Six s and d bosons between the U(5) and SU(3) limits: the lowest L = 0 level

In the interacting boson model of a nucleus, six bosons occupy one s and five d states. With n_d the number of d bosons, d̃_m = (−1)^m d_(−m) and T_k = [d† × d̃] coupled to rank k,
H = 4 n_d − Q·Q + n_d², Q = d†s + s†d̃ − (√7/2) T₂,
in units of the quadrupole strength. Bound E, the lowest energy with angular momentum L = 0.

After allowing for any numerical error, bounds are rounded outwards (lower ones down, upper ones up), and gaps come from the printed numbers. In the pair matrices, diagonal elements are rounded down, and the others away from zero.

Q is a generator of SU(3), and Q·Q = C/2 − 3L(L + 1)/8, with the Casimir C = λ² + μ² + λμ + 3λ + 3μ. So at L = 0, H = f − 0.5 C, with f = 4 n_d + n_d², and E is at least the sum of the parts' minima. This L allows the d-boson seniorities τ = 0, 3, 6 with n_d = τ, τ + 2, …, and f is least at n_d = 0, τ = 0. With C ≤ 12·15 (at λ = 12, μ = 0), E ≥ 0 − 90 ≥ −90.00.

H is also a sum over 15 pairs, once one-body terms are shared among 5 partners. On the pair states (s², d²) of spin 0, (sd, d²) of spin 2 and d² of spin 4, the pair Hamiltonian, rounded so that its lowest eigenvalues can only fall, is [−2, −4.4722; −4.4722, −0.6], [−2.55, 3.7417; 3.7417, 3.65] and 1.9, with lowest eigenvalues ≥ −5.8267, −4.3091 and 1.9. So E ≥ 15·(−5.8267) ≥ −87.41. Fixing ⟨L·L⟩ = 0 gives −67.58. That optimum is no state, since its unrounded moments give Var(n_d) ≈ −1.4.

Squares of one-body operators can't be negative, so they can be subtracted from H first, as can any multiple of L·L, which vanishes in this sector. The best choice, rounded, is 0.507 (n_d − 2.75)² + 0.5778 L·L. The pair matrices become [−2.2557, −4.4722; −4.4722, 4.5898], [−3.0427, 3.7417; 3.7417, 5.373] and −4.4662, with lowest eigenvalues ≥ −4.4647, −4.4657 and −4.4662. So E ≥ 15·(−4.4662) ≥ −67.00. Unrounded, the bound is −66.98. Reoptimized, it falls to −67.58 without the squares in n_d, while any other one kind can be left out to these digits.

The lowest L = 0 states of the three symmetry limits, and diagonalization (48 states), give upper bounds. The relaxations' moments are uncertified.
source | bound on E | ⟨n_d⟩ | ⟨n_d²⟩ | ⟨Q·Q⟩
U(5) vibrator | ≤ −29.99 | 0 | 0 | 30.00
O(6) γ-soft rotor | ≤ −53.57 | 2.14 | 6.43 | 68.57
SU(3) rotor | ≤ −60.63 | 3.64 | 14.81 | 90.00
diagonalization | ≤ −66.05 | 2.61 | 8.53 | 85.04
with squares (30 ms) | ≥ −66.98 | 2.75 | 7.59 | 85.59
pairs and L·L (20 ms) | ≥ −67.58 | 3.00 | 7.55 | 87.12
So −66.98 ≤ E ≤ −66.05, with the lower bound from the unrounded squares, which aren't printed. Relative to the quadrupole energy 85.04, the gaps are 28% for the separate Casimirs, 1.8% for pairs with ⟨L·L⟩ fixed and 1.1% with squares.

Two lower bounds and the upper bound, for even L up to 8:
L | Casimirs | with squares | E ≤
0 | −90.00 | −66.98 | −66.05
2 | −82.75 | −63.51 | −62.73
4 | −70.50 | −55.30 | −54.76
6 | −53.25 | −42.18 | −41.87
8 | −31.00 | −23.96 | −23.80
E(2) − E(0) lies between 2.54 and 4.25, and the ratio [E(4) − E(0)]/[E(2) − E(0)] between 2.74 and 4.45, which excludes a harmonic vibrator's 2.